A ground-state bootstrap for a spin-½ chain with YY, X and Z terms

Each site n ∈ ℤ has a spin ½, with Pauli matrices Xₙ, Yₙ, Zₙ, and

H = Σₙ [YₙYₙ₊₁ − 2 Xₙ − Zₙ].

Without a trial state, bound ⟨Xₙ⟩ and the energy per site, e, in every translation-invariant ground state.

Bounds are rounded outwards (lower ones down, upper ones up). Widths and percentages come from the printed bounds.

A ground state is stationary and no local operator A can lower its energy, so ⟨[H, A]⟩ = 0 and ⟨A†[H, A]⟩ ≥ 0. Here

[H, Xₙ] = 2i(−Yₙ − Yₙ₋₁Zₙ − ZₙYₙ₊₁),
[H, Yₙ] = 2i(Xₙ − 2Zₙ),
[H, Zₙ] = 2i(2Yₙ + Yₙ₋₁Xₙ + XₙYₙ₊₁).

A semidefinite program over locally translation-invariant density matrices on three spins gives only ⟨Xₙ⟩ ≥ −1. Each line adds one equation, or the real part of one inequality, rescaled and with its strings translated to the origin. It was picked for its gain and brevity, from up to 12 violated ones tried at that step. Its value at the previous optimum and the program's new bound follow. Any last steps that gained almost nothing are left out.
- A = 2Y₁Y₂ + 2iZ₁Y₂ − Z₁Z₂: ⟨26X₁ + 6Z₁ − 12X₁X₂ − 4X₁Z₂ − 5Y₁Y₂ + 2Y₁Y₂X₃⟩ ≥ 12 (was −38.00), and now ⟨Xₙ⟩ ≥ −0.099.
- A = 2Y₁ + 2iZ₁ − iX₁Z₂: ⟨16X₁ + Z₁ + 2X₁Z₂ − 6Y₁Y₂ + 4Z₁Z₂ + 2Y₁X₂Y₃⟩ ≥ 16 (was −1.07), and now ⟨Xₙ⟩ ≥ 0.567.
- A = Z₁Y₂: ⟨X₁ + 2Y₁Y₂ + Z₁X₂ − 2Z₁Z₂ + Y₁X₂Y₃⟩ = 0 (was −1.17), and now ⟨Xₙ⟩ ≥ 0.664.
- A = Y₁ + iZ₁: ⟨4X₁ + Z₁ − 2Y₁Y₂⟩ ≥ 4 (was 3.75), and now ⟨Xₙ⟩ ≥ 0.691.

Starting afresh from ⟨Xₙ⟩ ≤ 1:
- A = Y₁: ⟨X₁ − 2Z₁⟩ = 0 (was 1.00), and now ⟨Xₙ⟩ ≤ 0.895.
- A = Y₁Z₂: ⟨X₁ + X₁Z₂ + 2Y₁Y₂ − 2Z₁Z₂ + Y₁X₂Y₃⟩ = 0 (was 0.89), and now ⟨Xₙ⟩ ≤ 0.868.

Starting afresh from e ≤ 2.373:
- A = Y₁Y₂ + iZ₁Y₂: ⟨8X₁ + 3Z₁ − 4X₁X₂ − 2X₁Z₂ − 2Y₁Y₂⟩ ≥ 4 (was −12.21), and now e ≤ 0.120.
- A = 2Y₂ + 2iZ₂ + X₁Y₂: ⟨5X₁ + 3Z₁ + 4X₁X₂ + 2X₁Z₂ − 5Y₁Y₂ − 2Z₁Z₂⟩ ≥ 8 (was −4.95), and now e ≤ −1.762.
- A = 2X₁ + 2iY₁ − Z₁: ⟨6X₁ + 6Z₁ − 5Y₁Y₂⟩ ≥ 8 (was 5.73), and now e ≤ −1.880.

The state may be averaged over complex conjugation and over the Pauli strings that commute with H, which settles many equations. With the remaining ones that fit the window (for single strings A within it), and the inequalities of all A on k adjacent spins, the bounds are as follows. Where a smaller program happened to certify slightly more, the tables keep its bound. Widths are those of e, relative to the estimate |e| ≈ 2.34934 from the trial state below.

spins | k | equations | ⟨Xₙ⟩ | e | width / |e| | time
3 | 2 | 6 | 0.785 to 0.867 | −2.373 to −2.291 | 3.5% | 0.08 s
4 | 3 | 28 | 0.840 to 0.856 | −2.356 to −2.342 | 0.60% | 0.7 s
5 | 3 | 120 | 0.8446 to 0.8510 | −2.3514 to −2.3472 | 0.18% | 2 s
6 | 3 | 496 | 0.8465 to 0.8497 (unconverged) | −2.3501 to −2.3480 (unconverged) | 0.089% | 42 s

A matrix-product state of bond dimension 8 has ⟨Xₙ⟩ = 0.8479 and proves e ≤ −2.34934. On five spins:

conditions | ⟨Xₙ⟩
equations only | −0.851 to 0.8510
equations, k = 1 | 0.778 to 0.8510
equations, k = 2 | 0.813 to 0.8510
equations, k = 3 | 0.8446 to 0.8510
e ≤ −2.34934 only | 0.821 to 0.867
equations, k = 3, e ≤ −2.34934 | 0.8447 to 0.8483

The interval from commutators, of width 0.0064, is 7.2 times narrower than the one from the trial energy, of width 0.046. On five spins positivity alone gives e ≥ −2.3514, and commutators add nothing to these digits. Without a trial state, the best bounds are 0.8465 ≤ ⟨Xₙ⟩ ≤ 0.8497 and −2.3501 ≤ e ≤ −2.3480. They come from the first table's row for six spins. The programs' certificates are not printed.